First stop band for sound in a laminate of three layers

Longitudinal waves cross an infinite laminate of period 1, obeying −(p u′)′ = λ w u with λ = (2πν)². Its layers have thicknesses d = 0.1, 0.7 and 0.2, moduli p = 10, 50 and 5, and densities w = 12, 1.5 and 3. Bound the frequencies ν₁ and ν₂ at the edges of the first gap.

Bounds are rounded outwards (lower ones down, upper ones up). Percentages come from the printed numbers, and those after “at least” are rounded down.

The edges are the two lowest antiperiodic eigenvalues λⱼ = 1/xⱼ, and by Hadamard's theorem the period's transfer matrix has (2 + tr T)/4 = Π(1 − λxⱼ). A layer with r = d/p, m = wd and φ² = λrm multiplies (u, pu′) by [[cos φ, r sin φ/φ], [−λm sin φ/φ, cos φ]]. The running product T is a power series with exact rational coefficients, shown here cut short and rounded:

through layer | r | m | T₁₁ | T₁₂ | T₂₁ | T₂₂
1 | 0.01 | 1.2 | 1 − 0.006λ + 0.000006λ² | 0.01 − 0.00002λ | −1.2λ + 0.0024λ² | 1 − 0.006λ + 0.000006λ²
2 | 0.014 | 1.05 | 1 − 0.03015λ + 0.00013386λ² | 0.024 − 0.0002118λ | −2.25λ + 0.0200925λ² | 1 − 0.02385λ + 0.00010583λ²
3 | 0.04 | 0.6 | 1 − 0.13215λ + 0.0016834λ² | 0.064 − 0.0016138λ | −2.85λ + 0.0675825λ² | 1 − 0.05025λ + 0.00060071λ²

The full, unrounded product has
(2 + tr T)/4 ≈ 1 − 0.0456 λ + 0.0005710181 λ² − 2.834837×10⁻⁶ λ³ + 7.532599×10⁻⁹ λ⁴ − 1.245192×10⁻¹¹ λ⁵ + …

The xⱼ are the Green's operator's eigenvalues, all positive, and Newton's identities give its traces sₙ = Σ xⱼⁿ:
s₁ = Σr Σm/4 = 0.064×2.85/4 = 0.0456
s₂ ≈ 0.0456 s₁ − 0.0005710181 × 2 ≈ 0.0009373238
s₃ ≈ 0.0456 s₂ − 0.0005710181 s₁ + 2.834837×10⁻⁶ × 3 ≈ 2.520805×10⁻⁵
s₄ ≈ 0.0456 s₃ − 0.0005710181 s₂ + 2.834837×10⁻⁶ s₁ − 7.532599×10⁻⁹ × 4 ≈ 7.133964×10⁻⁷
s₅ ≈ 0.0456 s₄ − 0.0005710181 s₃ + 2.834837×10⁻⁶ s₂ − 7.532599×10⁻⁹ s₁ + 1.245192×10⁻¹¹ × 5 ≈ 2.051256×10⁻⁸

Since x₁ ≤ s₁, ν₁ ≥ 0.745 (Lyapunov, Krein). The ratio sₙ/sₙ₋₁ bounds x₁ from below, being a weighted mean of the xⱼ. Likewise the roots of (s₃ − xs₂)(s₅ − xs₄) = (s₄ − xs₃)² are Ritz values, and bound x₁ and x₂ from below. From these s₂ to s₅, x² − 0.0374148x + 0.000245120 ≈ 0, so x₁ ≥ 0.028946 and x₂ ≥ 0.00846. Each leaves less of s₅ for the other: x₁⁵ + x₂⁵ ≤ s₅, with x₂ ≤ x₁, gives x₁ ≤ 0.028989 and x₂ ≤ 0.0114. The exact traces confirm all four. Without rounding, in terms of ν = 1/(2π√x), and ending at other traces, against a true gap of about 0.6961 (uncertified, from the roots of 2 + tr T):

last trace | ν₁ | ν₂ | share of the gap proved
1 | ≥ 0.745 | ≥ 1.05 | none
2 | [0.909, 1.111] | ≥ 1.08 | none
3 | [0.929, 0.971] | ≥ 1.18 | 30.0%
4 | [0.9336, 0.9417] | [1.31, 2.43] | 52.9%
5 | [0.93478, 0.93545] | [1.49, 1.73] | 79.7%
6 | [0.934930, 0.934972] | [1.594, 1.648] | 94.7%
7 | [0.9349403, 0.9349429] | [1.623, 1.634] | 98.8%
8 | [0.9349409, 0.9349412] | [1.6296, 1.6317] | 99.8%
9 | [0.9349410, 0.9349411] | [1.63079, 1.63117] | 99.96%

Nine traces take 17 ms and forbid 0.9349411 < ν < 1.63079, a band 54% as wide as its central frequency. By their upper bounds, the two edges supply at least 63% and 20% of s₁, and 96% and 3.4% of s₃. The travel time is Σ√(rm) ≈ 0.110 + 0.121 + 0.155, so Bragg's condition gives ν ≈ 1.30, inside the gap.